Frustrating spins 1 on a 7-site fragment of the face-centred cubic lattice

All 7 sites have spin s = 1. H = Σ J Sᵢ·Sⱼ over 12 bonds:
J = 1 on 1–3, 2–5, 3–4, 4–7, 5–6, 6–7
J = x on 1–4, 2–6, 3–5, 3–7, 4–6, 5–7
As x rises from 0, bound the first point x* at which the ground state's total spin changes.

Bounds are rounded outwards (lower ones down, upper ones up), and the intercepts and slopes of the states' lines are rounded up. Percentages come from the printed bounds.

Write H = A + xB. For x ≤ 0, Lieb–Mattis applies to the sublattices {1,2,4,6} and {3,5,7}, of spins 4×1 = 4 and 3×1 = 3, so S = 1. Let E be the lowest energy with S = 1, and F that of the other 7 sectors. Certified diagonalization (<0.1 s) gives, at x = 0:
S | multiplets | energy ≥ | slope ⟨B⟩ ≤
0 | 36 | −8.304 | 3.138
1 | 91 | −8.635 | 4.519
2 | 105 | −7.524 | 4.668
3 | 84 | −5.903 | 4.778
4 | 49 | −3.748 | 5.035
The 3 sectors left out have energy ≥ −1.075.

Split B into solvable pieces, with S(…) summing spins:
  0.5 S(3,5,7)² ≥ 0
  0.5 S₄·S(1,6) ≥ −0.5×1×(2 + 1) = −1.5; likewise S₆·S(2,4)
  0.5 S₁·S₄ ≥ −0.5×1×(1 + 1) = −1; likewise S₂·S₆
Pairs in several pieces get their full J: 2×0.5 = 1 on 1–4, 4–6 (and pairs equivalent by symmetry). Subtract the squares' s(s+1) terms, 1.5×2 = 3. So B ≥ −2×1.5 − 2×1 − 3 = −8. By Weyl, F ≥ −8.304 − 8x while E's state at x = 0 gives E ≤ −8.634 + 4.519x, so x* ≥ 0.33/12.519 ≥ 0.0263.

E and F are concave, so they lie above their chords and below their states' lines ⟨A⟩ + x⟨B⟩. The spin holds while one of E's lines is under F's chords, and has changed once one of F's lines is under E's chords. A coarse scan first finds the spin changed at x = 0.5, so start there.
x = 0.5: E ≥ −7.329 with line −6.981 − 0.694x, and F ≥ −7.523 (S = 0) with line −7.412 − 0.218x.
  −8.634 + 4.519x minus F's chord is −0.33 at 0 and 1.1485 at 0.5, so x* ≥ 0.5×0.33/1.4785 ≥ 0.11.
  −7.412 − 0.218x minus E's chord is 1.223 at 0 and −0.192 at 0.5, so x* ≤ 0.5×1.223/1.415 ≤ 0.44.
x = 0.3: E ≥ −7.532 with line −8.272 + 2.47x, and F ≥ −7.625 (S = 0) with line −8 + 1.252x.
  −8.634 + 4.519x minus F's chord is −0.33 at 0 and 0.3467 at 0.3, so x* ≥ 0.3×0.33/0.6767 ≥ 0.14.
  −8 + 1.252x minus E's chord is 0.635 at 0 and −0.0924 at 0.3, so x* ≤ 0.3×0.635/0.7274 ≤ 0.27.
x = 0.2: E ≥ −7.829 with line −8.51 + 3.411x, and F ≥ −7.787 (S = 0) with line −8.179 + 1.967x.
  [0, 0.2] is safe: at worst, at 0.2, −7.827 < −7.787.
  −8.51 + 3.411x minus F's chord is −0.0408 at 0.2 and 0.1383 at 0.3, so x* ≥ 0.2 + 0.1×0.0408/0.1791 ≥ 0.222.
  −8.179 + 1.967x minus E's chord is 0.0434 at 0.2 and −0.0569 at 0.3, so x* ≤ 0.2 + 0.1×0.0434/0.1003 ≤ 0.244.
x = 0.25: E ≥ −7.6682 with line −8.4138 + 2.9831x, and F ≥ −7.6966 (S = 0) with line −8.1005 + 1.616x.
  −8.4138 + 2.9831x minus F's chord is −0.03018 at 0.2 and 0.028575 at 0.25, so x* ≥ 0.2 + 0.05×0.03018/0.058755 ≥ 0.2256.
  −8.1005 + 1.616x minus E's chord is 0.0517 at 0.2 and −0.0283 at 0.25, so x* ≤ 0.2 + 0.05×0.0517/0.08 ≤ 0.2324.
x = 0.23: E ≥ −7.7297 with line −8.4571 + 3.1635x, and F ≥ −7.7303 (S = 0) with line −8.1346 + 1.7582x.
  −8.4571 + 3.1635x minus F's chord is −0.0374 at 0.2 and 0.000805 at 0.23, so x* ≥ 0.2 + 0.03×0.0374/0.038205 ≥ 0.2293.
  −8.1346 + 1.7582x minus E's chord is 0.04604 at 0.2 and −0.000514 at 0.23, so x* ≤ 0.2 + 0.03×0.04604/0.046554 ≤ 0.2297.

So 0.2293 ≤ x* ≤ 0.2297. The width is 0.17% of the lower end, and Weyl's bound reached 11% of that end. To first order in x, S = 0 would cross at (−8.304 + 8.635)/(4.519 − 3.138) ≈ 0.240. Classical spins start to cant near 0.131. Further diagonalization finds a ground state with S = 0 at x = 0.231, 0.5, 1, 1.5, 2, 3, 5 and 10.